Closed-form bounds for a C₂₄H₁₆ hydrocarbon with five hexagons in the Hubbard model

The molecule is C₂₄H₁₆, with the SMILES C(C1=CC=CC=C1)=C1C=CC2=CC3=CC=CC4=CC=CC(=C43)C2=C1. Its 24 carbons, numbered in that order, have one π orbital each, and the 28 bonds are 1–2–…–7, 8–9–…–22, 23–24, 1–8, 2–7, 8–24, 11–23, 13–22, 17–22 and 21–23. The Hamiltonian is H = −t Σ hᵢⱼ + U Σ nᵢ↑nᵢ↓, where hᵢⱼ = Σσ (c†ᵢσ cⱼσ + h.c.) hops along a bond. Here t = 1 and U = 8, so energies are in units of t.

We bracket E₀, the lowest energy of this finite lattice model with 24 π electrons, from the bond graph and its spectrum. Working figures are rounded, while bounds come from interval arithmetic.

Bounds are rounded outwards (lower ones down, upper ones up), and working figures to the nearest. Gaps and percentages come from the printed bounds.

The graph is bipartite, with the 12 atoms 1, 3, 5, 7, 9, 11, 13, 15, 17, 19, 21 and 24 on one sublattice and 12 on the other, so by Lieb's theorem the ground state has spin 0. Its adjacency matrix A has no zero eigenvalues, and the eigenvalues are ±x, where y = x² solves y¹² − 28y¹¹ + 338y¹⁰ − … + 36 = 0. So x = 2.53211, 2.22066, 2.04563, 1.75690, 1.64415, 1.31945, 1.17577, 1 (three times), 0.73063 and 0.15932. Dropping the repulsion gives E₀ ≥ −2Σx ≥ −33.170.

At half filling the repulsion equals 4Σ(nᵢ − 1)². Give each atom all of its repulsion and half of each hop. Its d neighbours act as one orbital with hopping √d/2, so that star's lowest energy is 2 − √(4 + d). With 16 of degree 2 and eight of degree 3, E₀ ≥ −16×0.4495 − 8×0.6458 = −12.3584.

Langer and Mattis's bound splits H − 48 by spin, into two copies of Tσ + 2Σsᵢ(nᵢσ − ½), where Tσ is one spin's hopping and sᵢ = 2nᵢ,−σ − 1 = ±1 is conserved. With s the diagonal matrix of those signs, each is at least −½tr√(A² + 4 − 2(As + sA)). Changing sign on one sublattice reverses only the last term, so by concavity it can be dropped:
E₀ ≥ 48 − tr√(A² + 4) ≈ 48 − 2(3.2267 + 2.9885 + 2.8609 + 2.6621 + 2.5891 + 2.3960 + 2.3200 + 3×2.2361 + 2.1293 + 2.0063) = −11.7744, and the certified bound is E₀ ≥ −11.775.

For upper bounds, let the two spins fill the negative levels of −A with opposite staggered potentials ±Δ. At Δ = 3.7, with ω = √(x² + Δ²), each eigenvalue ±x contributes −x²/ω to the hopping energy and Δ/ω to the total staggered moment.

x | eigenvalues | ω | x²/ω | Δ/ω
2.53211 | 2 | 4.4835 | 1.4300 | 0.8252
2.22066 | 2 | 4.3152 | 1.1428 | 0.8574
2.04563 | 2 | 4.2278 | 0.9898 | 0.8752
1.75690 | 2 | 4.0959 | 0.7536 | 0.9033
1.64415 | 2 | 4.0489 | 0.6676 | 0.9138
1.31945 | 2 | 3.9282 | 0.4432 | 0.9419
1.17577 | 2 | 3.8823 | 0.3561 | 0.9530
1.00000 | 6 | 3.8328 | 0.2609 | 0.9654
0.73063 | 2 | 3.7714 | 0.1415 | 0.9811
0.15932 | 2 | 3.7034 | 0.0069 | 0.9991

The hopping energy is −13.4284, and the moment per atom is m = 0.92885. Each atom's double occupancy is (1 − mᵢ²)/4, and uneven moments only lower the total, so this spin-density wave's repulsion is at most 48(1 − m²) ≈ 6.5874, and E₀ ≤ −6.840. A self-consistent unrestricted determinant reaches −6.849, with |n↑ − n↓| = 0.94 (1, 3, 4, 5, 6, 7, 9, 10, 12, 14, 15, 16, 18, 19, 20, 24) and 0.91 (2, 8, 11, 13, 17, 21, 22, 23) on the atoms in brackets.

A product of singlets puts the six-electron ground state on the hexagons {2, 3, 4, 5, 6, 7}, {8, 9, 10, 11, 23, 24} and {13, 14, 15, 16, 17, 22} (at most −2.0481 each) and the two-electron one on 18–19 and 20–21 (4 − √20 = −0.4721 each), and leaves one electron on each of atoms 1 and 12. The other eight bonds average to zero, so E₀ ≤ −7.088.

With the product of singlets, −11.775 ≤ E₀ ≤ −7.088, a gap of 66% of that state's binding energy from separate atoms. Redoing the closed-form constructions at other U, with Δ retuned (to 0, the free determinant, for U ≤ 1), gives:

U | E₀ ≥ | ≤ spin-density wave | ≤ product of singlets | gap to the best of these
0.5 | −30.388 | −30.169 | −25.356 | 0.73%
1 | −27.968 | −27.169 | −22.926 | 2.9%
2 | −23.923 | −21.218 | −18.700 | 13%
4 | −18.148 | −12.869 | −12.662 | 41%
16 | −6.631 | −3.479 | −3.673 | 81%